Ising model on the compressed body-centred tetragonal lattice, with J₁, J₂, J₄ and Y

The infinite compressed body-centred tetragonal lattice consists of the integer points (x, y, z) with all three coordinates even or all odd, with metric R² = 2x² + 2y² + z². Each site has a spin σ = ±1, and H = Σ J σᵢσⱼ + Σ Y σᵢσⱼσₖσₗ, counting each pair once, with couplings labelled by symmetry class. Y acts on every image of the tetrahedron (1,1,−1), (0,0,0), (2,0,0), (1,1,1) (4 per site).

class | R² | example | pairs per site
1 | 4 | (0,0,0) to (0,0,2) | 1
2 | 5 | (0,0,0) to (1,1,1) | 4
4 | 12 | (0,0,0) to (2,0,2) | 4

Bound the ground-state energy per site, E₀, for (J₁, J₂, J₄, Y) = (5, 3, 1, −1), (12, −6, 1, −1), (5, −1, 1, −1) and (5, 1, −1, 1).

With spatial averages C = ⟨σᵢσⱼ⟩ and U = ⟨σᵢσⱼσₖσₗ⟩, the energy per site is E = J₁C₁ + 4J₂C₂ + 4J₄C₄ + 4YU. An inequality that holds in every state of a small cluster can be averaged over all the cluster's symmetry images. That makes it a linear constraint on these moments in any configuration, periodic or not. Below, a, b, c, … are the values on a cluster's sites, in order, and brackets give the classes of their pairs. Each step adds a constraint that the last optimum violates, and minimizes E again. The steps were picked from a wider search, with the final certificate known.

For (5, 3, 1, −1), E = 5C₁ + 12C₂ + 4C₄ − 4U. Term by term, E ≥ −25 at the moments (C₁, C₂, C₄, U) = (−1, −1, −1, 1).
On the triangle a (0,0,0), b (1,1,1), c (0,0,2) [ac in class 1; ab, bc in 2], ⟨(a+b+c)²⟩ = 3 + 2C₁ + 4C₂ ≥ 1, as the sum is odd, so L₁ = 1 + C₁ + 2C₂ ≥ 0. It was −2 at the last optimum; now linear programming gives E ≥ −15 at (1, −1, −1, 1).
On the triangle a (0,0,0), b (1,1,1), c (2,0,2) [ab, bc in 2; ac in 4], (a+b+c)² ≥ 1 gives L₂ = 1 + 2C₂ + C₄ ≥ 0. It was −2; now E ≥ −13 at (−1, 0, −1, 1).
On a (0,0,0), b (2,0,0), c (1,−1,1), d (1,1,1), e (0,0,2), add these lines, whose means follow the arrows:
  4ae → 4C₁
  2(bc + bd) + ac + ad + ce + de → 8C₂
  2be → 2C₄
  2ab − 2cd → 0, in a further class 3, with R² = 8
  −4acde → −4U
Over 2⁵ states the least sum is −6, so L₃ = 3 + 2C₁ + 4C₂ + C₄ − 2U ≥ 0. It was −2; now E ≥ −9 at (−1, 0, −1, 0).
On the sites of L₃, add:
  2ae → 2C₁
  be → C₄
  ab − cd → 0, in class 3
  −acde → −U
Over 2⁵ states the least sum is −2, so L₄ = 2 + 2C₁ + C₄ − U ≥ 0. It was −1; now E ≥ −43/5 at (−3/5, −1/5, −3/5, 1/5).
On the octahedron a (0,0,0), b (2,0,0), c (1,−1,1), d (1,1,1), e (0,0,2), f (2,0,2), add:
  4(ae + bf) → 8C₁
  ac + ad + bc + bd + ce + cf + de + df → 8C₂
  2(af + be) → 4C₄
  2(ab + ef) − 4cd → 0, in class 3
  −2(acde + bcdf) → −4U
Over 2⁶ states the least sum is −8, so L₅ = 2 + 2C₁ + 2C₂ + C₄ − U ≥ 0. It was −2/5; now E ≥ −25/3 at (−1/3, −1/3, −1/3, 1/3).
The certificate is E + 25/3 = (1/3)L₁ + (5/3)L₂ + (5/3)L₃ + (2/3)L₅, in which no term is negative. From above, a search of periodic cells suggests σ = −1 only where 3x + 3y + 2z ≡ 0, 2, 8 mod 12 (6-site cell). Per cell 4 of 6, 16 of 24 and 16 of 24 pairs are antiparallel, which matches the optimum, so E₀ = −25/3.
Relative to the ordering energy (a uniformly random configuration’s energy minus this one’s), 25/3, the gap went 200%, 80%, 56%, 8.0%, 3.2%, 0, and dropping one constraint reopens it to 8.0% (L₁), 32% (L₂), 20% (L₃) or 3.2% (L₅). For general couplings the multipliers are (J₁ + 4J₂ − 8J₄ + 8Y)/3 on L₁, (2J₂ + 8J₄ + 4Y − J₁)/3 on L₂, (2J₂ − J₁ − 4J₄ − 8Y)/3 on L₃ and (2J₁ − 4J₂ + 8J₄ + 4Y)/3 on L₅. Varying J₄ alone, the proof holds for 3/4 ≤ J₄ ≤ 9/8. Below 3/4 the structure is beaten by σ = −1 only where x ≡ 0 mod 2 (2-site cell), with moments (1, −1, 1, 1). Above 9/8 it is beaten by σ = −1 only at (0,0,0), (0,0,2), (1,1,3), (1,3,3), with periods (2,2,0), (2,−2,0), (0,0,4) (8-site cell), with moments (0, 0, −1, 1).

For (12, −6, 1, −1), E = 12C₁ − 24C₂ + 4C₄ − 4U. With L₁ to L₅, E ≥ −36 at (−1, 1, −1, −1).
On the sites of L₁, (a−b+c)² ≥ 1 gives L₆ = 1 + C₁ − 2C₂ ≥ 0. It was −2; now E ≥ −20 at (0, 1/2, −1, 1).
On the sites of L₃, add:
  4ae → 4C₁
  −(ac + ad + ce + de) − 2(bc + bd) → −8C₂
  2be → 2C₄
  2ab − 2cd → 0, in class 3
  −4acde → −4U
Over 2⁵ states the least sum is −6, so L₇ = 3 + 2C₁ − 4C₂ + C₄ − 2U ≥ 0. It was −2; now E ≥ −16 at (−1/2, 1/4, −1, 0).
On the sites of L₂, (a−b+c)² ≥ 1 gives L₈ = 1 − 2C₂ + C₄ ≥ 0. It was −1/2; now E ≥ −76/5 at (−3/5, 1/5, −3/5, 1/5).
On the sites of L₅, add:
  4(ae + bf) → 8C₁
  −(ac + ad + bc + bd + ce + cf + de + df) → −8C₂
  2(af + be) → 4C₄
  2(ab + ef) − 4cd → 0, in class 3
  −2(acde + bcdf) → −4U
Over 2⁶ states the least sum is −8, so L₉ = 2 + 2C₁ − 2C₂ + C₄ − U ≥ 0. It was −2/5; now E ≥ −44/3 at (−1/3, 1/3, −1/3, 1/3).
The certificate is E + 44/3 = (20/3)L₆ + (4/3)L₇ + (4/3)L₈ + (4/3)L₉. Take σ = −1 only where x + y − 2z ≡ 0, 2, 4 mod 12 (6-site cell). Per cell 4 of 6, 8 of 24 and 16 of 24 pairs are antiparallel, which matches the optimum, so E₀ = −44/3.
Relative to the ordering energy, 44/3, the gap went 145%, 36%, 9.1%, 3.6%, 0, and dropping one constraint reopens it to 91% (L₆), 9.1% (L₇), 9.1% (L₈) or 3.6% (L₉). The simpler choice of σ = −1 only where z ≡ 0, 1 mod 4 (4-site cell) has moments (−1, 0, −1, −1), so the certificate's nonzero term is L₇ = 2, and it lies (4/3)·2 = 8/3 above the lower bound.

For (5, −1, 1, −1), E = 5C₁ − 4C₂ + 4C₄ − 4U. With L₁ to L₉, E ≥ −8 at (0, 0, −1, 1).
The certificate is E + 8 = (9/4)L₄ + (1/4)L₇ + (3/2)L₈ + (5/4)(1 − U). Take σ = −1 only at (0,0,0), (0,0,2), (1,1,3), (1,3,3), with periods (2,2,0), (2,−2,0), (0,0,4) (8-site cell). Per cell 4 of 8, 16 of 32 and 32 of 32 pairs are antiparallel, which matches the optimum, so E₀ = −8.
As C₄ = −1 + (1/2)L₄ − (1/2)L₇ + L₈ + (1/2)(1 − U), and C₄ ≥ −1 always, any configuration within ε of E₀ has −1 ≤ C₄ ≤ −1 + (2/3)ε.

For (5, 1, −1, 1), E = 5C₁ + 4C₂ − 4C₄ + 4U. With L₁ to L₉, E ≥ −13 at (−1, 0, 1, −1).
On the sites of L₃, add:
  2ae → 2C₁
  ac + ad + ce + de → 4C₂
  −be → −C₄
  cd − ab → 0, in class 3
  acde → U
Over 2⁵ states the least sum is −2, so L₁₀ = 2 + 2C₁ + 4C₂ − C₄ + U ≥ 0. It was −2; now E ≥ −19/2 at (−1/2, 1/4, 1, −1).
On the sites of L₃, add:
  2ae → 2C₁
  −(ac + ad + ce + de) → −4C₂
  −be → −C₄
  cd − ab → 0, in class 3
  acde → U
Over 2⁵ states the least sum is −2, so L₁₁ = 2 + 2C₁ − 4C₂ − C₄ + U ≥ 0. It was −2; now E ≥ −8 at (0, 0, 1, −1).
The certificate is E + 8 = (7/4)L₁₀ + (3/4)L₁₁ + (3/2)(1 − C₄) + (3/2)(1 + U). Take σ = −1 only where x + y + z ≡ 0 mod 4 (4-site cell). Per cell 2 of 4, 8 of 16 and 0 of 16 pairs are antiparallel, which matches the optimum, so E₀ = −8.
Relative to the ordering energy, 8, the gap went 63%, 19%, 0, and dropping one constraint reopens it to 44% (L₁₀) or 19% (L₁₁). For general couplings the multipliers are (J₁ + 2J₂)/4 on L₁₀, (J₁ − 2J₂)/4 on L₁₁, (−J₁ − 8J₄)/2 on (1 − C₄) and (8Y − J₁)/2 on (1 + U). Varying J₄ alone, the proof holds for J₄ ≤ −5/8. Above −5/8 the structure is beaten by σ = −1 only where z ≡ 0, 1 mod 4 (4-site cell), with moments (−1, 0, −1, −1).

The searches whose results were kept took 0.9 s.